Weighted clusters for the spin-1 XXZ model with single-ion anisotropy on the J₁–J₂ diamond lattice, J = (1, 0.3), Δ = 2, D = 4

Spins 1 sit on the infinite J₁–J₂ diamond lattice. Its 3D cell has two sites (A1, A2), and A2(1,0,0) is A2 shifted by (1,0,0) cells. Each cell's 16 bonds form two symmetry classes:
class 1, J₁ = 1: A1–A2, A1–A2(1,0,0), A1–A2(0,1,0), A1–A2(0,0,−1) (first neighbours, making a connected net)
class 2, J₂ = 0.3: A1–A1(1,0,0), A1–A1(0,1,0), A1–A1(0,0,1), A1–A1(1,−1,0), A1–A1(1,0,1), A1–A1(0,1,1), A2–A2(1,0,0), A2–A2(0,1,0), A2–A2(0,0,1), A2–A2(1,−1,0), A2–A2(1,0,1), A2–A2(0,1,1) (second neighbours, making separate nets)
H = Σ J (SˣᵢSˣⱼ + SʸᵢSʸⱼ + Δ SᶻᵢSᶻⱼ) + D Σ (Sᶻᵢ)² counts each bond once, with Δ = 2, D = 4 and ħ = 1. Bound the ground-state energy per site, e.

Bounds are rounded outwards (lower ones down, upper ones up), and the levels in the term-by-term sum down. Unless stated otherwise, gaps and percentages come from the printed numbers.

Let t₁, t₂ be the means of ⟨SˣSˣ + SʸSʸ⟩ over each class, z₁, z₂ those of ⟨SᶻSᶻ⟩ over each class and q that of ⟨(Sᶻ)²⟩ over the sites. Then e = 2t₁ + 1.8 t₂ + 4z₁ + 3.6 z₂ + 4q. One bond splits by its total Sᶻ, with levels −1 ± √3, −2, −1, 1, 2 in class 1; −0.3 ± √0.27, −0.6, −0.3, 0.3, 0.6 in class 2. (Sᶻ)² is 0 or 1. Term by term, e ≥ −2 × 2.7321 − 6 × 0.8197 = −10.3824.

Any state bounds e from above. These repeat a unit along the given cell vectors, perhaps with commuting or disjoint gates on top, so that interval arithmetic can evaluate them on the infinite lattice.
optimized unit | repeated by | e ≤
two unentangled spins | (1,0,0) (0,1,0) (0,0,1) | 10⁻⁶
one 10-site cluster | (1,0,2) (1,−1,−1) (0,2,1) | −0.2933
two 10-site clusters joined by six 3-site and one 2-site gate | (2,−1,1) (1,−1,−2) (0,2,0) | −0.4061

For Anderson's cluster bound, spread one cell's total couplings, 4 for t₁, 3.6 for t₂, 8 for z₁, 7.2 for z₂ and 8 for q, over the matching terms in a cluster, to make an operator W. Averaged over its symmetry copies, ⟨W⟩ = 2e in the ground state, so e ≥ λ/2 for its lowest eigenvalue λ. The weights can be tuned, and other terms added with weights that cancel over equivalent places, since neither changes that average. These are five of 28 clusters tried with tuned weights, each the best trade-off of bound and simplicity in its size range, except III, picked as a weaker contrast:
I, A1 with three of its 16 neighbours: A1, A2(1,0,0), A2(0,1,0), A2(0,0,−1)
II, A1 with four of its 16 neighbours: A1, A2, A2(1,0,0), A2(0,1,0), A2(0,0,−1)
III, a class-2 triangle with three of its 31 neighbours: A1, A1(1,0,0), A1(0,0,−1), A2(1,0,0), A2(0,0,−1), A2(1,0,−1)
IV, a class-2 tetrahedron with three of its 37 neighbours: A1, A1(1,0,0), A1(1,−1,0), A1(1,0,1), A2(1,0,0), A2(0,1,0), A2(0,0,−1)
V, a class-1 bond with six of its 24 neighbours: A1, A2, A1(−1,0,0), A1(0,−1,0), A1(0,0,1), A2(1,0,0), A2(0,1,0), A2(0,0,−1)

The table has certified lower bounds on e, with the number of free weights in brackets. The gap is from a row's best bound to the best trial state's energy, relative to 3.0728, that state's depth below the infinite-temperature energy 8/3.
cluster | sites | bonds by class | equal weights | tuned weights | added pair terms | added three-site terms | gap | seconds
I | 4 | 3+3 | −1.3768 | −1.3721 (1) | none free | none free | 31% | 0.3
II | 5 | 4+6 | −1.0211 | −0.9083 (1) | none free | none free | 16% | 0.8
III | 6 | 6+6 | −1.3849 | none free | none free | none free | 32% | 0.3
IV | 7 | 6+9 | −1.1365 | −0.7864 (20) | −0.7514 (31) | −0.7257 (132) | 10% | 34
V | 8 | 7+12 | −1.0336 | −0.7133 (5) | −0.6643 (7) | not run | 8.4% | 3
On V, tuned weights close 51% of the gap from −1.0336 and added pair terms 7.8%. The 5 sites of II beat the 6 of III by 0.4766.

Number the sites of V from 1 to 8. Each row's terms share its weight evenly.
for | terms | equal weight | mean in a ground state of that W | tuned weight
t₁ | 1–2 | 4/7 | 0.493 | 1.1
t₁ | 1–6, 1–7, 1–8, 2–3, 2–4, 2–5 | 24/7 | −0.750 | 2.9
t₂ | 1–3, 1–4, 1–5, 2–6, 2–7, 2–8 | 1.8 | −0.473 | 2.3
t₂ | 3–4, 3–5, 4–5, 6–7, 6–8, 7–8 | 1.8 | 0.202 | 1.3
z₁ | 1–2 | 8/7 | 0.032 | 2.2
z₁ | 1–6, 1–7, 1–8, 2–3, 2–4, 2–5 | 48/7 | −0.093 | 5.8
z₂ | 1–3, 1–4, 1–5, 2–6, 2–7, 2–8 | 3.6 | −0.025 | 5.9
z₂ | 3–4, 3–5, 4–5, 6–7, 6–8, 7–8 | 3.6 | 0.003 | 1.3
q | 1, 2 | 2 | 0.322 | 6.8
q | 3, 4, 5, 6, 7, 8 | 6 | 0.124 | 1.2
Equal weights let t₁ be −0.750 on 1–6 but 0.493 on the equivalent 1–2. Tuning gives these two terms the weights 0.48 and 1.1, and both means become −0.298 in a mixture of the tuned W's lowest states. For total Sᶻ = 0, 1, 2, 3, 4, W's lowest levels are −1.4266, −1.2508, −1.1619, −1.1934, −1.4165, and no other sector goes below the least of them. With these rounded weights, interval Cholesky factorization proves W ≥ −1.4266, so e ≥ −0.7133.

That optimum still tells apart operators that the lattice makes equivalent. Added terms equalize the sets (a) and (b) in turn.
set | added terms | mean just before its turn | weight
(a) | (Sᶻ₁)²(Sᶻ₅)², (Sᶻ₂)²(Sᶻ₆)², (Sᶻ₂)²(Sᶻ₇)², (Sᶻ₁)²(Sᶻ₃)², (Sᶻ₁)²(Sᶻ₄)², (Sᶻ₂)²(Sᶻ₈)² | 0.025 | −6.186
(a) | (Sᶻ₃)²(Sᶻ₄)², (Sᶻ₃)²(Sᶻ₅)², (Sᶻ₄)²(Sᶻ₅)², (Sᶻ₆)²(Sᶻ₇)², (Sᶻ₆)²(Sᶻ₈)², (Sᶻ₇)²(Sᶻ₈)² | 0.044 | 6.186
(b) | (Sᶻ₁)²(Sᶻ₂)² | 0.045 | 3.656
(b) | (Sᶻ₁)²(Sᶻ₆)², (Sᶻ₁)²(Sᶻ₇)², (Sᶻ₁)²(Sᶻ₈)², (Sᶻ₂)²(Sᶻ₃)², (Sᶻ₂)²(Sᶻ₄)², (Sᶻ₂)²(Sᶻ₅)² | 0.028 | −3.656
The ten earlier weights are now 1.349, 2.651, 2.222, 1.378, 2.273, 5.727, 3.981, 3.219, 7.68, 0.32. With this rounding, W ≥ −1.3286, so e ≥ −0.6643, a gain of 0.049. With unrounded weights, the two steps bring 65% and 35% of the gain.

So −0.6643 ≤ e ≤ −0.4061, which is 0.4061 to 0.6643 below the unentangled state's 0.
uncertified mean | optimum of cluster V | best trial state | difference × coefficient in e
t₁ | −0.2867 | −0.3355 | −0.0976
t₂ | −0.2169 | 0.0121 | 0.4122
z₁ | −0.0223 | −0.0197 | 0.0104
z₂ | −0.0151 | −0.0001 | 0.0540
q | 0.1108 | 0.0805 | −0.1212
The last column adds up to 0.2578, which differs from cluster V's gap of 0.2582 owing to rounding.

Retuning cluster IV, without added terms, at other values of D gives these bounds, beside some of its uncertified means:
D | e ≥ | q
1 | −1.7697 | 0.66
2 | −1.2027 | 0.42
3 | −0.9340 | 0.18
5 | −0.6814 | 0.09
6 | −0.6019 | 0.07
8 | −0.4889 | 0.05
Used as a trial state at another D, the original ground state has energy e + (q)(D − 4), which can't be below that row's bound. Since e ≤ −0.4061, D = 2 gives q ≤ (−1.2027 + 0.4061)/(−2) ≤ 0.399.